A Landau-level droplet of six spin-polarized fermions at L = 21 with V₁ repulsion: bounds from smaller clusters

Six spin-polarized fermions in the plane are restricted to one Landau level, with orbitals of angular momentum 0, 1, 2, … and total angular momentum L = 21, which leaves 11 states. A pair of relative angular momentum m (odd) has the energy V_m = 1 at m = 1 and 0 beyond. Bound the least interaction energy E.

Bounds are rounded outwards (lower ones down, upper ones up), the certificate's constant down, and the first term of each S(x) up. Gaps come from the printed numbers.

The energy is Σ V_m n_m, where n_m ≥ 0 is the mean number of pairs with that m, so conditions on the n_m bound it from below. The m of the 15 pairs sum to 6/2 times the part of L that isn't in the centre of mass, so Σ m n_m ≤ 6·21/2 = 63, a mean m ≤ 21/5. That allows n₃ = 15, so it gives only E ≥ 0.

The guiding-centre structure factor at wave number √x is a mean square. Averaged over directions, that says S(x) = 3 exp(x/2) + Σ n_m L_m(x) ≥ 0, with Laguerre's L_m. With the first term rounded up, that optimum has S(1) ≈ 4.95 + 15·(−0.667) ≈ −5.1. Imposing it at 19 points up to x = 5 gives 2.13, at n₁ ≈ 2.14, n₃ ≈ 9.15 and n₉ ≈ 3.71 (rounded afterwards). The rounded certificate is V_m ≥ 1.1637 − 0.164 m + 1.008 L_m(1) for m = 1, 3, …, 21, so E ≥ 15·1.1637 − 0.164·63 − 1.008·4.95 ≥ 2.13.

Clusters give another bound. Let e_k(M) be the least energy of k particles with angular momentum M. Any k of the six have the same energy per pair as the whole, and a mean internal M ≤ 21(k − 1)/5, so the lower convex hull of e_k over all M ≤ 21 bounds that energy. Only M near the mean are listed, but the hull also takes in the others, bounded by diagonalization or by the hull for k − 1.
k = 3, mean M ≤ 42/5: for M = 4 to 13, e₃ ≥ 2.25, 1.6875, 0.5625, 0.5625, 0.5625, 0, 0, 0, 0, 0. The one internal state at M = 6 has (9 V₁ + 30 V₃ + 9 V₅)/16. The hull rests on M = 6 and 9, so E ≥ (15/3)·[(1/5)·0.5625 + (4/5)·0] ≥ 0.56.
k = 4, mean M ≤ 63/5: for M = 8 to 17, e₄ ≥ 3.2499, 2.4374, 1.5335, 1.5335, 1.2918, 1.2918, 0.4567, 0.4567, 0.4567, 0.4567. The hull rests on M = 10 and 14, so E ≥ (15/6)·[(7/20)·1.5335 + (13/20)·0.4567] ≥ 2.08.
k = 5, mean M ≤ 84/5: for M = 12 to 21, e₅ ≥ 4.8046, 4.1796, 3.388, 2.7816, 2.7816, 2.5569, 1.9021, 1.9021, 1.3352, 1.3352. The hull rests on M = 15 and 18, so E ≥ (15/10)·[(2/5)·2.7816 + (3/5)·1.9021] ≥ 3.38.

From above, the best single configuration, in the orbitals 1, 2, 3, 4, 5, 6, has n₁, n₃, …, n₁₅ ≈ 4.38, 3.43, 3.33, 2.21, 1.19, 0.45, 0, 0 and, from all its unrounded n_m, E ≤ 4.39. Diagonalization gives 4.20, 3.80, 3.10, 2.19, 1.17, 0.47, 0.05, 0.01 and E ≤ 4.21.
bound | largest matrix | E ≥ | gap/4.21 | time
pairs | 1 | 0.00 | 100% | –
pairs and S(x) | 1 | 2.13 | 49% | 7 ms
k = 3 | 14 | 0.56 | 87% | 9 ms
k = 4 | 27 | 2.08 | 51% | 8 ms
k = 5 | 37 | 3.38 | 20% | 10 ms

For L = 18 to 23, the best of these methods, rerun at each L, put E in [4.58, 5.88], [4.08, 5.19], [3.73, 4.56], [3.38, 4.21], [3.02, 4.21], [2.68, 3.89].